Casimir bounds for spins 1/2 on an edge-capped square

All 5 sites have spin s = 1/2. H = Σ J Sᵢ·Sⱼ over 6 bonds:
J = 2 on 1–5, 2–5, 3–4
J = 1 on 1–2, 1–4, 2–3
Bound E₀, the lowest of its 32 energies, by splitting H into solvable pieces.

Bounds are rounded outwards (lower ones down, upper ones up). Gaps, the slack and its shares come from the printed numbers.

If H is a sum of pieces, E₀ is at least the sum of their lowest eigenvalues. S(A) sums the spins on the sites A, so S(A)² = Σ s(s+1) + 2Σ Sᵢ·Sⱼ. Two such spins of sizes a and b, coupled to c (written a ⊗ b → c), have S(A)·S(B) = [c(c+1) − a(a+1) − b(b+1)]/2. Images are under (1 2)(3 4).

Minimizing each bond, E₀ ≥ −3×(1/2)×(1/2 + 1) − 3×2×(1/2)×(1/2 + 1) = −6.75. That would need S₁·S(2,4,5) = −3×0.75 = −2.25, below its minimum −1.25.

A star is a site with some of its neighbours. A linear program shares the couplings among stars:
  0.5 S₁·S(2,5) ≥ −0.5×(1/2)×(1 + 1) = −0.5; likewise S₂·S(1,5)
  S₃·S(2,4) ≥ −(1/2)×(1 + 1) = −1; likewise S₄·S(1,3)
  1.5 S₅·S(1,2) ≥ −1.5×(1/2)×(1 + 1) = −1.5
Pairs in several pieces get their full J: 2×0.5 = 1 on 1–2; 1.5 + 0.5 = 2 on 1–5; 2×1 = 2 on 3–4 (and pairs equivalent by symmetry). So E₀ ≥ −2×0.5 − 2×1 − 1.5 = −4.5. No weights do better: ⟨Sᵢ·Sⱼ⟩ = −0.5 on 1–2, 1–5, 2–5; −0.25 on 1–4, 2–3; −0.75 on 3–4 obeys all such inequalities at this energy. But it makes S(1,2,5)² = 2.25 + 2×(−3×0.5) = −0.75, below its minimum 0.75.

Adding triangles:
  S(1,2,5)² ≥ (1/2)×(3/2) = 0.75
  S₃·S(2,4) ≥ −(1/2)×(1 + 1) = −1; likewise S₄·S(1,3)
  −S₁·S₂ ≥ −(1/2)×(1/2) = −0.25
Pairs in several pieces get their full J: 2 − 1 = 1 on 1–2; 2×1 = 2 on 3–4 (and pairs equivalent by symmetry). Subtract the squares' s(s+1) terms, 3×0.75 = 2.25. So E₀ ≥ 0.75 − 2×1 − 0.25 − 2.25 = −3.75. Bicliques such as S(1,3)·S(2,4) gain nothing.

S(A)², S(B)² and S(A)·S(B) commute, so mixed pieces are solvable too, bonded or not:
  0.4 S(3,4)·S(1,2,5) + 0.2 S(3,4)² + 0.9 S(1,2,5)² is least at 1 ⊗ 1/2 → 1/2: 0.4×(−1) + 0.2×2 + 0.9×0.75 = 0.675
  −0.4 S₁·S(2,3) + 0.1 S(2,3)² is least at 1/2 ⊗ 1 → 3/2: −0.4×0.5 + 0.1×2 = 0 [2 images]
  0.2 S(1,3,4)² ≥ 0.2×(1/2)×(3/2) = 0.15; likewise S(2,3,4)²
  −0.4 S₃·S(1,5) + 0.1 S(1,5)² is least at 1/2 ⊗ 1 → 3/2: −0.4×0.5 + 0.1×2 = 0 [2 images]
  0.8 S₃·S₄ ≥ −0.8×(1/2)×(1/2 + 1) = −0.6
Pairs in several pieces get their full J: 1.8 − 2×0.4 = 1 on 1–2; 2×0.4 − 2×0.4 = 0 on 1–3; 2×0.4 + 0.2 = 1 on 1–4; 1.8 + 0.2 = 2 on 1–5; 0.8 + 3×0.4 = 2 on 3–4; 0.4 − 0.4 = 0 on 3–5 (and pairs equivalent by symmetry). Subtract the squares' s(s+1) terms, 5.1×0.75 = 3.825. So E₀ ≥ 0.675 + 2×0.15 − 0.6 − 3.825 = −3.45.

Any state's mean energy bounds E₀ from above. A collinear state with 2, 4 down frustrates 1–5 and gives −2×0.5 − 3×0.25 + 0.5 = −1.25. In a coupled state Sᵢ acts as gᵢS(A) (projection theorem), with g = 1 at first. Joining A to B adds the energy K times the product S(A)·S(B), where K = Σ J gᵢgⱼ over the bonds between them:
  Align S(1,2) to 1: g = 1/2, inner bonds 1×0.25 = 0.25.
  S(1,2) with S₅, 1 ⊗ 1/2 → 1/2: product (0.75 − 2 − 0.75)/2 = −1, K = 2×2×(1/2) = 2, energy −2.
  S₃ with S₄, 1/2 ⊗ 1/2 → 0: product (0 − 0.75 − 0.75)/2 = −0.75, K = 2, energy −1.5.
So E₀ ≤ 0.25 − 2 − 1.5 = −3.25, with S = 1/2 carried by S(1,2,5).

method | certified E₀ | relative gap to −3.33113
6 bonds | ≥ −6.7500 | 103%
+ 11 stars | ≥ −4.5000 | 35%
+ 1 triangle | ≥ −3.7500 | 13%
+ 1 biclique | ≥ −3.7500 | 13%
8 pieces as above | ≥ −3.4500 | 3.6%
SDP, ⟨O†O⟩ ≥ 0 for O linear in the spins (6 moments, <0.1 s) | ≥ −4.7727 | 43%
SDP, O quadratic (15 moments, <0.1 s) | ≥ −3.33114 | <0.001%
collinear | ≤ −1.2500 | 62%
coupled | ≤ −3.2500 | 2.4%
diagonalization (blocks ≤ 5, <0.1 s) | −3.33114 to −3.33113 | 0

Uncertified ⟨Sᵢ·Sⱼ⟩, averaged over images, in the ground state (coupled state in brackets): 0.224 (0.250) on 1–2, −0.079 (0.000) on 1–4, −0.487 (−0.500) on 1–5, −0.724 (−0.750) on 3–4. The last split's slack, −3.33113 + 3.45 = 0.11887, divides among its pieces by how far their means in that state (from unrounded correlations) exceed their minima:
piece | mean | minimum | share with images
−0.4 S₃·S(1,5) + 0.1 S(1,5)² | 0.026 | 0 | 44%
−0.4 S₁·S(2,3) + 0.1 S(2,3)² | 0.0128 | 0 | 22%
0.2 S(1,3,4)² | 0.1603 | 0.15 | 17%
0.8 S₃·S₄ | −0.5795 | −0.6 | 17%
0.4 S(3,4)·S(1,2,5) + 0.2 S(3,4)² + 0.9 S(1,2,5)² | 0.675 | 0.675 | 0%

Diagonalization finds S = 1/2 for the ground state. It puts other total spins, led by 3/2, above −0.9748, so at least 2.35633 higher.